Particular solutions in a notched heptagon

The vertices are A(0, 0), B(4, 0), C(8, 1), D(7, 6), E(3, 2), F(2, 3) and G(1, 2), anticlockwise. Enclose the lowest eigenvalues of the continuum −∇² with hard walls.

Bounds are rounded outwards (lower ones down, upper ones up), and the relative error ε is rounded up.

In polar coordinates about a corner, with θ = 0 on the next side and continuous across the polygon, write [ν] = J_ν(1.12r) sin νθ. If ν is a multiple of 180°/angle, this vanishes on both adjacent sides. The sum u of the terms below solves −∇²u = 1.12²u exactly, and is fitted to be small on the walls. Every fit starts from an accurate finite-element estimate of the level.

corner | angle | terms | r, θ at (5.5, 2) | value there
A | 63.43° | 0.92[2.838] | 5.852, 20.0° | −0.0833
B | 165.96° | 0.02[1.085] − 0.75[2.169] + 1.61[3.254] | 2.500, 39.1° | −0.0463
C | 92.73° | 1.31[1.941] − 0.18[3.882] | 2.693, 56.9° | 0.6196
D | 56.31° | 2.06[3.197] | 4.272, 24.4° | 0.8324
E | 270° | 0.4[2/3] − 0.31[4/3] − 2.29[2] − 0.62[8/3] − 0.85[10/3] + 0.04[4] | 2.500, 225.0° | −0.8125
F | 90° | −0.29[2] | 3.640, 119.1° | 0.0848
G | 161.57° | −1[1.114] − 0.12[2.228] + 0.79[3.342] | 4.500, 116.6° | 0.4074

side | u at its midpoint, corner by corner | proved bound on its size along the side
AB | −0.053 − 0.153 + 0.834 − 0.137 − 0.479 = 0.012 | 0.036
BC | −0.034 + 0.204 − 0.337 − 0.006 + 0.197 = 0.024 | 0.031
CD | −0.0609 + 0.5298 − 0.1916 − 0.0784 − 0.2118 = −0.0129 | 0.020
DE | −0.211 − 0.384 + 0.076 + 0.105 + 0.397 = −0.017 | 0.032
EF | 0.321 + 0.184 − 0.291 − 0.055 − 0.204 = −0.045 | 0.051
FG | 0.077 + 0.659 − 0.231 + 0.236 − 0.699 = 0.042 | 0.045
GA | 0.681 − 0.021 + 0.160 − 0.771 − 0.039 = 0.010 | 0.031

On the disc of radius 1.55 about (5.5, 2), the angular mean of u is 1.002 J₀(1.12r), whose square integrates to 1.002²π×1.55²(J₀² + J₁²), with J₀ = 0.377 and J₁ = 0.580 at the rim. So ‖u‖ ≥ 1.90. Then ε = (wall maximum)√area/‖u‖ ≤ 0.051√23.5/1.90 ≤ 0.14, and Moler–Payne puts a level between 1.12²/(1 ± ε), in [1.10, 1.46]. It is λ₁, since finite elements prove λ₂ ≥ 2.15. Longer sums, with the wavenumber refitted, give:

terms | relative error ε | lower | upper | time
24 | 0.013 | 1.238 | 1.272 | 0.2 s
32 | 0.0014 | 1.2533 | 1.2569 | 0.3 s
40 | 4.9×10⁻⁵ | 1.25500 | 1.25514 | 0.3 s
48 | 1.3×10⁻⁵ | 1.255054 | 1.255088 | 0.4 s

With one corner left out and all 40 terms placed at the others, ε is 0.31 without E (ν = 2/3), 0.019 without B (ν = 1.085), 0.0025 without G (ν = 1.114), 0.0012 without C (ν = 1.941), 0.00023 without D (ν = 3.197), 9.8×10⁻⁵ without A (ν = 2.838) and 5.7×10⁻⁵ without F (ν = 2).

Higher levels are enclosed in the same way, and numbered by finite-element bounds on their neighbours.

level | the one before ≤ | the next ≥ | ε, 48 terms | enclosure
2 | 1.26 | 2.81 | 9.4×10⁻⁵ | 2.18044 to 2.18086
3 | 2.19 | 3.44 | 0.00011 | 2.84924 to 2.84987
4 | 2.85 | 4.10 | 0.00018 | 3.4953 to 3.4967